Anticommuting sets for a compass model in a field on an infinite decorated chain of three sites per cell

Each site has a spin ½ with Pauli matrices X, Y, Z, and a string is a product of these. H is the sum of h over all shifts of the site numbers by multiples of 3. Enclose the ground-state energy per cell, e₀, for
  (a) h = −2X₁X₃ − 2X₂X₃ − 2Y₂Y₆ − 2Z₃Z₅ − X₁ − X₂ − X₃ − Z₁ − Z₂ − Z₃
  (b) h = −X₁X₃ − Z₂Z₃ − Y₂Y₆ − X₃X₅ − Z₁ − Z₂ − Z₃
  (c) h = −Y₁Y₃ − 4Z₂Z₃ − 4X₂X₆ − 3X₃X₅ − Y₁ − Y₂ − Y₃

Bounds are rounded outwards (lower ones down, upper ones up). Percentages come from the rounded numbers as printed.

(a) Giving each term its own lowest eigenvalue, e₀ ≥ −14. After averaging the state over shifts, a string and its shifts have the same mean. These terms anticommute:
  X₁X₃ with Z₃Z₅, Z₁, Z₃
  X₂X₃ with Y₂Y₆, Z₃Z₅, Z₂, Z₃
  Y₂Y₆ with X₂, Z₂, X₄X₆, X₅X₆, Z₆Z₈, X₆, Z₆
  Z₃Z₅ with X₃, X₅X₆, Y₅Y₉, X₅
  X₁ with Z₁
  X₂ with Z₂
  X₃ with Z₃
A sum Σ aP of mutually anticommuting strings squares to Σ a², so it is at least −√(Σ a²). Splitting the terms into such groups,
  −Z₁ − 2X₁X₃ ≥ −√(1 + 4) = −√5
  −X₂ − Z₂ ≥ −√(1 + 1) = −√2
  −X₃ − Z₃ ≥ −√(1 + 1) = −√2
  −2X₅X₆ − 2Y₂Y₆ − 2Z₆Z₈ ≥ −√(4 + 4 + 4) = −2√3
  −X₁ ≥ −1
and e₀ ≥ −1 − 2√2 − 2√3 − √5 ≥ −9.5286.

Putting a = ⟨P⟩ gives Σ⟨P⟩² ≤ 1 on any such set. These inequalities can be added with weights, even where the sets overlap. The weighted sets
  5 × {X₁, Z₁}
  1 × {X₁X₃, Z₁}
  2 × {X₂X₃, Y₂Y₆, Z₂}
  5 × {Y₂Y₆, X₂, Z₂}
  5 × {Y₂Y₆, X₆, Z₆}
  2 × {Y₂Y₆, X₅X₆, Z₆}
  9 × {Y₂Y₆, X₄X₆, Z₆Z₈}
  6 × {Y₂Y₆, X₅X₆, Z₆Z₈}
add up to 10⟨X₁X₃⟩² + 10⟨X₂X₃⟩² + 29⟨Y₂Y₆⟩² + 15⟨Z₃Z₅⟩² + 5⟨X₁⟩² + 5⟨X₂⟩² + 5⟨X₃⟩² + 6⟨Z₁⟩² + 7⟨Z₂⟩² + 7⟨Z₃⟩² ≤ 35. By Cauchy–Schwarz, with each squared coupling divided by its coefficient in that sum,
  ⟨h⟩² ≤ 35·(4/10 + 4/10 + 4/29 + 4/15 + 1/5 + 1/5 + 1/5 + 1/6 + 1/7 + 1/7) = 13745/174,
so e₀ ≥ −8.8879.

For an upper bound, take the state (unnormalized, with Z = 1 on ↑), repeated every three sites:
  6|↑↑↑⟩ + 4|↑↑↓⟩ + 4|↑↓↑⟩ + 3|↑↓↓⟩ + 4|↓↑↑⟩ + |↓↑↓⟩ + 2|↓↓↑⟩ + |↓↓↓⟩ on sites 2, 4 and 6, with ⟨X₂⟩ = 26/33, ⟨Z₂⟩ = 5/9, ⟨X₄⟩ = 10/11, ⟨Z₄⟩ = 13/33, ⟨X₆⟩ = 28/33, ⟨Z₆⟩ = 5/11, ⟨Y₂Y₆⟩ = 8/33, ⟨X₄X₆⟩ = 80/99
A term's mean is the product of its parts' means in the blocks. This gives ⟨h⟩ = −2·(80/99) − 2·(26/33)·(28/33) − 2·(8/33) − 2·(5/11)·(5/9) − 10/11 − 26/33 − 28/33 − 13/33 − 5/9 − 5/11 = −955/121 ≤ −7.8925.

Hence −8.8879 ≤ e₀ ≤ −7.8925, a gap of 13% of the trial energy's depth below the spectrum's mean (at 0). A ring of 12 sites gives −8.109 (uncertified).

(b) Term by term, e₀ ≥ −7. These terms anticommute:
  X₁X₃ with Z₂Z₃, Z₁, Z₃
  Z₂Z₃ with Y₂Y₆, X₃X₅
  Y₂Y₆ with Z₂, X₄X₆, Z₅Z₆, X₆X₈, Z₆
  X₃X₅ with Z₃, Z₅Z₆, Y₅Y₉, Z₅
Grouping the terms,
  −X₁X₃ − Z₃ ≥ −√(1 + 1) = −√2
  −Z₅Z₆ − Y₂Y₆ − X₆X₈ ≥ −√(1 + 1 + 1) = −√3
  −Z₁ − Z₂ ≥ −2 (term by term)
and e₀ ≥ −2 − √2 − √3 ≥ −5.1463.

The weighted sets
  1 × {X₁X₃, Z₁}
  1 × {Y₂Y₆, X₄X₆, Z₆}
  1 × {Y₂Y₆, Z₅Z₆, X₆X₈}
  1 × {X₃X₅, Y₅Y₉, Z₅}
add up to 2⟨X₁X₃⟩² + ⟨Z₂Z₃⟩² + 3⟨Y₂Y₆⟩² + 2⟨X₃X₅⟩² + ⟨Z₁⟩² + ⟨Z₂⟩² + ⟨Z₃⟩² ≤ 4. By Cauchy–Schwarz,
  ⟨h⟩² ≤ 4·(1/2 + 1 + 1/3 + 1/2 + 1 + 1 + 1) = 64/3,
so e₀ ≥ −8√3/3 ≥ −4.6189.

For an upper bound, start from the state with Z₁ = Z₂ = Z₃ = 1, repeated every three sites. With c = cos θ and s = sin θ, U = exp(iθG/2) has U†PU = cP + i·sPG if P anticommutes with G. Apply U, with all its repeats, in turn for
  G = Y₁X₃, c₁ = 24/25, s₁ = −7/25
  G = X₃Y₅, c₂ = 24/25, s₂ = −7/25
  G = X₂Y₆, c₃ = 40/41, s₃ = 9/41
Only products of the fixed strings have nonzero means in the starting state, so ⟨X₁X₃⟩ = −s₁c₃ = 56/205, ⟨Z₂Z₃⟩ = c₁c₂²c₃² = 884736/1050625, ⟨Y₂Y₆⟩ = c₂s₃ = 216/1025, ⟨X₃X₅⟩ = −s₂c₃ = 56/205, ⟨Z₁⟩ = c₁ = 24/25, ⟨Z₂⟩ = c₂c₃ = 192/205, ⟨Z₃⟩ = c₁c₂c₃ = 4608/5125. This gives ⟨h⟩ = −56/205 − 884736/1050625 − 216/1025 − 56/205 − 24/25 − 192/205 − 4608/5125 ≤ −4.3948.

Hence −4.6189 ≤ e₀ ≤ −4.3948, a gap of 5.1% of the trial energy's depth below the spectrum's mean (at 0). A ring of 12 sites gives −4.416.

(c) Term by term, e₀ ≥ −15. These terms anticommute:
  Y₁Y₃ with Z₂Z₃, X₃X₅
  Z₂Z₃ with X₂X₆, X₃X₅, Y₂, Y₃
  X₂X₆ with Y₂, Y₄Y₆, Z₅Z₆, Y₆
  X₃X₅ with Y₃, Z₅Z₆, Y₅
Grouping the terms,
  −Y₃ − 3X₃X₅ ≥ −√(1 + 9) = −√10
  −4X₂X₆ − 4Z₅Z₆ − Y₄Y₆ ≥ −√(16 + 16 + 1) = −√33
  −Y₁ − Y₂ ≥ −2 (term by term)
and e₀ ≥ −2 − √10 − √33 ≥ −10.9069.

The weighted sets
  1 × {Y₁}
  1 × {Z₂Z₃, X₃X₅, Y₃}
  3 × {Y₁Y₃, Z₂Z₃, X₃X₅}
  3 × {Z₂Z₃, X₂X₆, Y₂}
  2 × {X₂X₆, Z₅Z₆, Y₆}
add up to 3⟨Y₁Y₃⟩² + 9⟨Z₂Z₃⟩² + 5⟨X₂X₆⟩² + 4⟨X₃X₅⟩² + ⟨Y₁⟩² + 3⟨Y₂⟩² + 3⟨Y₃⟩² ≤ 10. By Cauchy–Schwarz,
  ⟨h⟩² ≤ 10·(1/3 + 16/9 + 16/5 + 9/4 + 1 + 1/3 + 1/3) = 1661/18,
so e₀ ≥ −9.6062.

For an upper bound, take the state, repeated every three sites:
  7|↑↑↑⟩ + (5 + i)|↑↑↓⟩ + (5 + i)|↑↓↑⟩ + (6 + 3i)|↑↓↓⟩ + 7i|↓↑↑⟩ + (−1 + 5i)|↓↑↓⟩ + (−1 + 5i)|↓↓↑⟩ + (−3 + 6i)|↓↓↓⟩ on sites 1, 2 and 3, with ⟨Y₁⟩ = 1, ⟨X₂⟩ = ⟨X₃⟩ = 68/73, ⟨Y₂⟩ = ⟨Y₃⟩ = ⟨Y₁Y₃⟩ = 16/73, ⟨Z₂Z₃⟩ = 21/73
This gives ⟨h⟩ = −16/73 − 4·(21/73) − 4·(68/73)·(68/73) − 3·(68/73)·(68/73) − 1 − 16/73 − 16/73 ≤ −8.8821.

Hence −9.6062 ≤ e₀ ≤ −8.8821, a gap of 8.2% of the trial energy's depth below the spectrum's mean (at 0). A ring of 12 sites gives −9.025.